Is there a complete gap above band 2 of a rectangular lattice with plane group p2mg?

An atom in the infinite continuum has H = −∇² + V with

V = 4 cos y − 3 sin x sin y − 3 cos 2x.

The coordinates are the phases bᵢ·r of the cell's reciprocal basis, so ∇² = ∂x² + 2∂y², with energies in units of ħ²b₁²/2m. Reciprocal vectors G = (h, j) have integer entries, and |G|² = h² + 2j². Bound Δ = min E₃(k) − max E₂(k), over the whole Brillouin zone of the primitive cell.

Bounds are rounded outwards (lower ones down, upper ones up), and squared distances are rounded up. Percentages and bounds on Δ come from the printed numbers, unless marked “before rounding” or “by slope”.

Term by term V ≥ −(4×1 + 3×1 + 3×1) = −10, and subdividing the cell proves V ≥ v = −7.01. Treated as separate oscillators (uncertified), the wells give Δ ≈ 3.3.

well at (in units of π) | per primitive cell | V | curvatures κ | quanta √(2κ) | lowest level
(0, 1) | 2 | −7.00 | 5.31, 14.7 | 3.26, 5.42 | −2.66

Symmetry and time reversal leave 1/4 of the zone, a quadrilateral with corners Γ = (0, 0), X = (1/2, 0), Y = (0, 1/2) and S = (1/2, 1/2), where |k|² ≤ 3/4. Plane waves up to a cutoff give upper bounds. On the rest H(k) ≥ d(G) = (|G| − |k|max)² − 7.01. If every d exceeds −0.2, subtracting Σ V|G⟩⟨G|V/(d + 0.2) over them (Schur) gives a lower matrix, whose levels below −0.2 are lower bounds at every k. Where a coarse search puts the edges, the two matrices give:

G² up to | waves | least d | E₂ at Y | E₃ at Y
4 | 11 | (√6 − 0.866)² − 7.01 ≈ −4.5 | ≤ −2.35, no lower bound | ≤ −0.06, no lower bound
11 | 27 | (√12 − 0.866)² − 7.01 ≈ −0.3 | ≤ −2.87, no lower bound | ≤ −0.75, no lower bound
22 | 51 | (√24 − 0.866)² − 7.01 ≈ 9.3 | [−2.9347, −2.9258] | [−0.8179, −0.8116]
44 | 101 | (√48 − 0.866)² − 7.01 ≈ 29.7 | [−2.92958, −2.92956] | [−0.81467, −0.81465]

With 101 waves, the symmetry points and corners show that Δ ≤ −0.81 + 2.93 = 2.12:

k | levels for V = 0 | lower bands, roughly | E₂ | E₃
Γ | 0, 1 (×2) | −3.2 | [−2.95, −2.94] | [−0.78, −0.77]
X | 1/4 (×2), 9/4 (×6) | −3.1 | [−3.08, −3.07] | [−0.34, −0.33]
Y | 1/2 (×2), 3/2 (×4) | −3.2 | [−2.93, −2.92] | [−0.82, −0.81]
S | 3/4 (×4) | −3.1 | [−3.07, −3.06] | [−0.41, −0.40]

In between, use that H(k) − |k|² is affine in k. Cut the domain into six cells and freeze the two lowest states of each centre. Their top Ritz value is at least E₂ and convex in k, so the corners prove E₂ ≤ −2.82:

corners | top Ritz value there
Γ, (0, 1/4), (1/4, 1/4) | −2.87, −2.90, −2.91
Γ, X, (1/4, 1/4) | −2.82, −2.98, −2.92
(0, 1/4), Y, (1/4, 1/4) | −2.90, −2.85, −2.91
(1/4, 1/4), Y, (1/4, 1/2) | −2.90, −2.86, −2.94
(1/4, 1/4), (1/4, 1/2), S | −2.91, −2.94, −3.01
(1/4, 1/4), X, S | −2.94, −2.94, −2.92

For E₃, cut the domain afresh, and in each cell add to the lower matrix a large multiple of the projector on the centre's two lowest states. That has rank two, so the least eigenvalue μ is still at most E₃. For any point c, μ − |k − c|² is concave in k, so its least value at the corners bounds the whole cell. With rounded entries this gives E₃ ≥ −0.87:

corners | μ there | c | squared distance to c | least difference
Γ, (0, 1/4), (1/4, 1/4) | −0.80, −0.81, −0.71 | (0, 0.14) | 0.04, 0.03, 0.09 | −0.84
Γ, X, (1/4, 1/4) | −0.85, −0.40, −0.70 | (0.02, 0.02) | 0.01, 0.24, 0.16 | −0.86
(0, 1/4), Y, (1/4, 1/4) | −0.81, −0.85, −0.71 | (0, 0.41) | 0.06, 0.02, 0.12 | −0.87
(1/4, 1/4), Y, (1/4, 1/2) | −0.71, −0.86, −0.72 | (0.03, 0.48) | 0.16, 0.01, 0.05 | −0.87
(1/4, 1/4), (1/4, 1/2), S | −0.71, −0.71, −0.45 | (0.25, 0.38) | 0.04, 0.03, 0.10 | −0.75
(1/4, 1/4), X, S | −0.70, −0.43, −0.51 | (1/4, 1/4) | 0, 0.19, 0.19 | −0.70

Conversely, E₂ ≥ −2.929579 at Y and E₃ ≤ −0.814658 there too, so Δ ≤ 2.114921. The slack is the distance to that, as a share of its size. Now bisect the worst cell repeatedly, each half keeping its parent's bound if that is better. Here the corner values and distances aren't rounded. For comparison, the last column uses only that √(E + 7.01) has slope at most 1 in k, with at least as many cells.

cells | max E₂ ≤ | min E₃ ≥ | Δ ≥ | slack | time | Δ ≥, by slope
2 + 2 | −2.67 | −1.01 | 1.66 | 22% | 19 ms | −2.32
6 + 6 | −2.82 | −0.87 | 1.95 | 7.8% | 75 ms | −0.23
24 + 24 | −2.919 | −0.816 | 2.103 | 0.56% | 0.3 s | 0.93
100 + 100 | −2.929557 | −0.814670 | 2.114887 | 0.0016% | 1.5 s | 1.57

So 2.114887 ≤ Δ ≤ 2.114921, and the gap is complete. Before rounding, the cutoff's uncertainty in the two levels behind the upper bound makes up 60% of this interval. Discarding the cells whose bounds rule them out puts the maximum within 0.056 of Y and the minimum within 0.023 of Y, up to symmetry. The oscillator estimate is about 1.6 times the gap.

The same proof at other depths gives:

V scaled by | max E₂ | min E₃ | Δ
0.25 | [0.54, 0.55] | [0.73, 0.74] | [0.18, 0.20]
0.5 | [−0.54, −0.53] | [0.43, 0.44] | [0.96, 0.98]
0.75 | [−1.71, −1.70] | [−0.13, −0.12] | [1.57, 1.59]
1 | [−2.929579, −2.929557] | [−0.814670, −0.814658] | [2.114887, 2.114921]